An electron and a repulsive charge in a disc with a magnetic field and a Robin wall: local-energy bounds

In effective atomic units, H = ½(−i∇ + A)² + 1/r acts in the 2D continuum region r < 2, with ∂ψ/∂r = −2ψ at r = 2. The vector potential A_φ = 0.25r describes a uniform field B = 0.5. States go as e^(imφ). Bound E, the lowest level with m = −3, from both sides. Levels are counted within that sector.

Bounds, including intermediate ones, are rounded outwards (lower ones down, upper ones up). Gaps and shortfalls come from the printed numbers.

Here ½(m/r + A_φ)² = 4.5/r² − 0.75 + 0.03125r². Since 1/r − 0.75 + 0.03125r² ≥ −0.125, and the lowest level without it is at least 3.52, E ≥ 3.395.

Put r = 2x and write the radial function as r³ f(x). On 0 < x < 1,
  Hf = [−x f″ − 7f′ + (4 − 6x + x³)f]/(8x).
The boundary condition is f′(1) = −7f(1). If f > 0 inside, E lies between the extremes of the local energy e = Hf/f (Barta). For e to stay finite, f needs f′(0) = (4/7)f(0) (the cusp).

For f = a₀ + a₁x + a₂x² that means 4a₀ − 7a₁ = 0 and 7a₀ + 8a₁ + 9a₂ = 0, so f = 7 + 4x − 9x². Then e = (118 − 60x + 61x² + 4x³ − 9x⁴)/(56 + 32x − 72x²), which is least near x = 0.31 and greatest at x = 1, so 1.78 ≤ E ≤ 7.125.

Degree 3 allows:
  f = 7 + 4x − 19x² + 9x³,
  f′ = 4 − 38x + 27x²,
  f″ = −38 + 54x,
  8x·Hf = 278x − 343x² + 157x³ − 50x⁴ − 19x⁵ + 9x⁶,
  e = (278 − 343x + 157x² − 50x³ − 19x⁴ + 9x⁵)/(56 + 32x − 152x² + 72x³).
Expand both polynomials in x^j(1 − x)^(5 − j):
j | numerator | denominator | ratio
0 | 278 | 56 | 4.96
1 | 1047 | 312 | 3.36
2 | 1565 | 536 | 2.92
3 | 1143 | 368 | 3.11
4 | 370 | 96 | 3.85
5 | 32 | 8 | 4.00
The denominators are positive, so f has no other zero and e is a weighted mean of the ratios. Rows 2 and 0, rounded outwards, prove 2.91 ≤ E ≤ 4.97.

Degree 7 does better:
  f = 70 + 40x − 139x² − 71x³ + 107x⁴ + 81x⁵ − 108x⁶ + 29x⁷,
  f′ = 40 − 278x − 213x² + 428x³ + 405x⁴ − 648x⁵ + 203x⁶,
  f″ = −278 − 426x + 1284x² + 1620x³ − 3240x⁴ + 1218x⁵,
  8x·Hf = 1964x + 1121x² − 3660x³ − 3561x⁴ + 7319x⁵ − 3628x⁶ + 871x⁷ − 93x⁸ − 108x⁹ + 29x¹⁰,
  e = (1964 + 1121x − 3660x² − 3561x³ + 7319x⁴ − 3628x⁵ + 871x⁶ − 93x⁷ − 108x⁸ + 29x⁹)/(560 + 320x − 1112x² − 568x³ + 856x⁴ + 648x⁵ − 864x⁶ + 232x⁷).
Expand both polynomials in x^j(1 − x)^(9 − j):
j | numerator | denominator | ratio
0 | 1964 | 560 | 3.5071
1 | 18797 | 5360 | 3.5069
2 | 76012 | 21608 | 3.5178
3 | 167183 | 47648 | 3.5087
4 | 219333 | 62576 | 3.5051
5 | 177386 | 50448 | 3.5162
6 | 87981 | 24968 | 3.5238
7 | 25759 | 7336 | 3.5113
8 | 4060 | 1152 | 3.5243
9 | 254 | 72 | 3.5278
Rows 4 and 9, rounded outwards, prove 3.5050 ≤ E ≤ 3.5278.

The next level in the sector is Δ ≈ 5.76 higher. Polynomials fitted to flatten e about a numerical solution's energy, checked exactly, give:
degree | lower | upper | gap/Δ | seconds
4 | 3.11 | 3.84 | 0.13 | 0.007
6 | 3.500 | 3.536 | 0.0063 | 0.01
8 | 3.51808 | 3.51901 | 1.6e-4 | 0.02
10 | 3.518545 | 3.518562 | 3.0e-6 | 0.02
13 | 3.5185534068 | 3.5185534151 | 1.4e-9 | 0.03

At E ≈ 3.5186 the eigenfunction's series begins 1 + 0.571x − 1.99x² − 1.02x³ + 1.62x⁴ + 0.760x⁵, and f/70 begins 1 + 0.571x − 1.99x² − 1.01x³ + 1.53x⁴ + 1.16x⁵. The printed f of degree 7 has ⟨r⟩ ≈ 1.558, against 1.558 for the eigenfunction (both uncertified). Its bounds are 0.0040 Δ apart, while its mean energy is only 3.6e-7 Δ above E (from unrounded values). The comparison bound falls short of the best upper bound by 0.021 Δ (potential's minimum).

Local-energy bounds on the same level as the outer wall moves:
outer wall's r | lower | upper
1.4 | 6.8508 | 6.8509
1.8 | 4.2966 | 4.2967
2 | 3.5185 | 3.5186
2.6 | 2.1109 | 2.1110